Two qubits, and two modes with longitudinal and quadrature coupling

With Pauli matrices X, Y, Z and untruncated oscillators a and b, in units of a's quantum,
H = 1.5(Z₁ + Z₂) + a†a + 2b†b + 0.4(Z₁ + Z₂)(a + a†) + [0.5iY₂b† + h.c.].
Bound the ground energy E from below, by sums of squares and by constraints on the ground state's moments.

Bounds are rounded outwards (lower ones down, upper ones up). Gaps and percentages come from the printed numbers.

H is real and commutes with Z₁ and Z₂(−1)^(b†b). A Ritz state with up to 10 quanta gives E ≤ −3.68097663, which is S ≈ 0.681 below the uncoupled level at −3.000. Dropping the squares A†A with A = 0.4(Z₁ + Z₂) + a and 2A†A with A = 0.25iY₂ + b leaves −0.445 + 1.5(Z₁ + Z₂) − 0.32Z₁Z₂, so E ≥ −3.7650, a gap of 0.12 S.

Any other squares A†A may be dropped too, if what remains acts on the qubits alone. Letting A combine a, a†, b, b† and qubit operators of the same symmetry gives −3.6855, closing 95% of that gap. Further terms in A, the best pair first, with the runners-up in brackets:
X₂b and X₂b†: −3.6822, 99% closed (in their place, the pair with Z₁X₂b would reach about −3.6822 and that with X₂a −3.6822).
Z₂a and Z₂a†: −3.68136, 99.5% closed (in their place, the pair with Z₁Z₂a would reach about −3.68136 and that with iY₂b −3.68162).
iY₂b and iY₂b†: −3.680987, 99.99% closed (in their place, the pair with iZ₁Y₂b would reach about −3.680987 and that with X₂a −3.681352).

Pruned and rounded, such a certificate is H = R + Σ Qᵢⱼvᵢ†vⱼ, with Q positive semidefinite and given by its lower triangle:
v = (1, Z₁, Z₂, a, X₂b, X₂b†),
Q = [0.53; −0.03, 0.47; 0.56, −0.19, 1.1; 0, 0.4, 0.4, 1; −0.1, 0.06, −0.34, 0, 1.97; 0.1, −0.06, 0.16, 0, 0, 0.03].
v = (X₂, iY₂, Z₁X₂, iZ₁Y₂),
Q = [0.19; −0.05, 0.19; 0.19, −0.05, 0.19; −0.05, 0.19, −0.05, 0.19].
Expanding reproduces H's terms with oscillators, here up to adjoints:
Z₁a: 0.4
Z₂a: 0.4
iY₂b: −0.34 − 0.16 = −0.5
a†a: 1
b†b: 1.97 + 0.03 = 2
X₂b: −0.1 + 0.1 = 0
Z₁X₂b: 0.06 − 0.06 = 0
What remains is R = −2.89 + 0.8Z₁ + 0.18Z₂ + 0.18Z₁Z₂, whose lowest eigenvalue gives E ≥ −3.69. This short version closes 89% of the first gap.

Allowing every A that is linear in the oscillators is the same as minimizing ⟨H⟩ over moments of degree 2 with all ⟨A†A⟩ ≥ 0, and gives −3.680987. An eigenstate also has ⟨[H, O]⟩ = 0.
A ground state has ⟨O†[H, O]⟩ ≥ 0 as well, since O cannot lower its energy. The cases that limit the fourth moments are
O = a²: ⟨0.8(Z₁a†²a + Z₂a†²a) + 2a†²a²⟩ ≤ 0.
O = ab: ⟨0.5iY₂a†b†a + 0.4(Z₁a†b†b + Z₂a†b†b) + 3a†b†ab⟩ ≤ 0.
O = b²: ⟨iY₂b†²b + 4b†²b²⟩ ≤ 0.

In the table O runs over the products whose commutator fits the degree, and ⟨Oᵢ†[H, Oⱼ]⟩ is a positive matrix.
constraints | moments | lower bound | gap/S | time
degree 2: squares | 35 | −3.680987 | 1.5e-5 | 20 ms
and [H, O] | 35 | −3.6809851 | 1.2e-5 | 20 ms
and O†[H, O] | 35 | −3.6809851 | 1.2e-5 | 40 ms
degree 4: squares alone | 151 | −3.680987 | 1.5e-5 | 0.1 s
and O†[H, O] for O = a², ab, b² | 151 | −3.68097675 | 1.8e-7 | 70 ms
and [H, O] | 151 | −3.68097672 | 1.3e-7 | 80 ms
and O†[H, O] | 151 | −3.68097666* | 4.4e-8 | 0.2 s
*Proved, but the solver was too inaccurate to tell whether these constraints give more.
Squares of degree 4 alone gain nothing, as their quartic terms cannot cancel. The solver's residuals are bounded with the ground state's ‖aᵏψ‖ ≤ 0.8ᵏ and ‖bᵏψ‖ ≤ 0.25ᵏ, which follow from taking those powers for O. Maximizing ⟨H⟩ under the last row's constraints gives E ≤ −3.6809766 with no trial state.

With ⟨H⟩ held below the Ritz bound, the sixth row encloses these moments of the equal mixture of ground states:
moment | first row's optimum (uncertified) | proved
⟨Z₁⟩ | −1.000 | [−1.0000, −0.9999]
⟨Z₂⟩ | −0.986 | [−0.9865, −0.9864]
⟨Z₁a⟩ | −0.795 | [−0.7946, −0.7945]
⟨Z₂a⟩ | −0.785 | [−0.7854, −0.7853]
⟨iY₂b⟩ | 0.083 | [0.0831, 0.0832]
⟨a²⟩ | 0.632 | [0.6319, 0.6320]
⟨a†a⟩ | 0.631 | [0.6314, 0.6315]
⟨b†b⟩ | 0.007 | [0.0071, 0.0072]